Building the Kantorovich potential of five electrons on 10 sites of a triangular lattice

A finite lattice model has five electrons, at most one per site. Along two unit vectors at 60°, the sites are A (2,0), B (3,0), C (2,1), D (3,1), E (4,1), F (0,2), G (1,2), H (2,2), J (3,2), K (2,3):

    A B
     C D E
  F G H J
       K

The Coulomb pair energy 60/r is rounded to w = 60, 35, 30, 23, 20, 17 at squared distances r² = 1, 3, 4, 7, 9, 13. The mean occupations are ρ = A 0.3, B 0.5, C 0.9, D 0.8, E 0.2, F 0.1, G 0.6, H 0.9, J 0.4, K 0.3. A plan is a mixture of configurations (lists of occupied sites) with these means, and V is the least mean repulsion of any plan. No quantum state with these occupations has less.

The pair energies are
   B  C  D  E  F  G  H  J  K
A 60 60 35 23 30 35 30 23 20
B    60 60 35 23 30 35 30 23
C       60 30 35 60 60 35 30
D          60 23 35 60 60 35
E             17 23 35 60 30
F                60 30 20 23
G                   60 30 35
H                      60 60
J                         60

Given any potential u on the sites, call a configuration's repulsion minus its sum of u its net energy. If c is the lowest of the 252 net energies, averaging gives V ≥ c + Σ u_i ρ_i. Start from the Hartree potential Σ_{j≠i} w_ij ρ_j, rounded: u = A 183, B 198, C 219, D 218, E 179, F 152, G 195, H 217, J 205, K 180. The lowest is ADEGK, with c = 331 − 183 − 218 − 179 − 195 − 180 = −624, so V ≥ −624 + 1024.7 = 400.7.

If every lowest configuration has at most k electrons in a set S, but ρ(S) > k, raising u on S by δ gains δ(ρ(S) − k), until a fuller configuration ties. Each step scans many sets for an S with a large gain. It lists the configurations that are lowest, then one that ties with them soonest and its present net energy.
1. S = CDGH has ρ = 3.2 but gets 2 from ADEGK. ADEGH has 3 there, at 396 − 183 − 218 − 179 − 195 − 217 = −596, so δ = 28. Now u = (183, 198, 247, 246, 179, 152, 223, 245, 205, 180), c = −680, V ≥ 434.3.
2. S = BCDH has ρ = 3.1 but gets at most 2 from ADEGH, ADEGK. BCDGK has 3 there, at 428 − 198 − 247 − 246 − 223 − 180 = −666, so δ = 14. Now u = (183, 212, 261, 260, 179, 152, 223, 259, 205, 180), c = −708, V ≥ 449.7.
3. S = CDHJ has ρ = 3 but gets 2 from ADEGH, BCDGK. ADGHJ has 3 there, at 428 − 183 − 260 − 223 − 259 − 205 = −702, so δ = 6. Now u = (183, 212, 267, 266, 179, 152, 223, 265, 211, 180), c = −720, V ≥ 455.7.
4. S = ABCDEHJK has ρ = 4.3 but gets 4 from ADEGH, ADGHJ, BCDGK. ACDHK has 5 there, at 450 − 183 − 267 − 266 − 265 − 180 = −711, so δ = 9. Now u = (192, 221, 276, 275, 188, 152, 223, 274, 220, 189), c = −756, V ≥ 458.4.
5. S = CGH has ρ = 2.4 but gets 2 from ACDHK, ADEGH, ADGHJ, BCDGK. BCEGH has 3 there, at 428 − 221 − 276 − 188 − 223 − 274 = −754, so δ = 2. Now u = (192, 221, 278, 275, 188, 152, 225, 276, 220, 189), c = −760, V ≥ 459.2.
6. S = BDH has ρ = 2.2 but gets 2 from ACDHK, ADEGH, ADGHJ, BCDGK, BCEGH, BCGHJ. BDGHJ has 3 there, at 460 − 221 − 275 − 225 − 276 − 220 = −757, so δ = 3. Now u = (192, 224, 278, 278, 188, 152, 225, 279, 220, 189), c = −766, V ≥ 459.8.
7. S = CDEJ has ρ = 2.3 but gets 2 from ACDHK, ADEGH, ADGHJ, BCDGK, BCEGH, BCGHJ, BDGHJ. BCDGJ has 3 there, at 460 − 224 − 278 − 278 − 225 − 220 = −765, so δ = 1. Now u = (192, 224, 279, 279, 189, 152, 225, 279, 221, 189), c = −768, V ≥ 460.1.
8. S = BCDH has ρ = 3.1 but gets at most 3 from ACDHK, ADEGH, ADGHJ, BCDGJ, BCDGK, BCEGH, BCGHJ, BDGHJ, CDEFH, CDEGH. BCDFH has 4 there, at 446 − 224 − 279 − 279 − 152 − 279 = −767, so δ = 1. Now u = (192, 225, 280, 280, 189, 152, 225, 280, 221, 189), c = −771, V ≥ 460.2.

The lowest configurations can now be mixed into ρ, and such a plan attains the bound:
probability | configuration | repulsion | sum of u
0.3 | ACDHK | 60 + 35 + 30 + 20 + 60 + 60 + 30 + 60 + 35 + 60 = 450 | 1221
0.2 | BCGHJ | 60 + 30 + 35 + 30 + 60 + 60 + 35 + 60 + 30 + 60 = 460 | 1231
0.2 | CDEGH | 60 + 30 + 60 + 60 + 60 + 35 + 60 + 23 + 35 + 60 = 483 | 1254
0.1 | BCDFH | 60 + 60 + 23 + 35 + 60 + 35 + 60 + 23 + 60 + 30 = 446 | 1217
0.1 | BCDGJ | 60 + 60 + 30 + 30 + 60 + 60 + 35 + 35 + 60 + 30 = 460 | 1231
0.1 | BDGHJ | 60 + 30 + 35 + 30 + 35 + 60 + 60 + 60 + 30 + 60 = 460 | 1231
Hence V = 0.3·450 + 0.2·460 + 0.2·483 + 0.1·446 + 0.1·460 + 0.1·460 = 460.2, which is 51.67 below the mean field, Σ_{i<j} w_ij ρ_i ρ_j = 511.87. Relative to that 51.67, the gap was 115% initially, 20% after step 2, 3.5% after step 4, 0.77% after step 6 and 0.19% after step 7.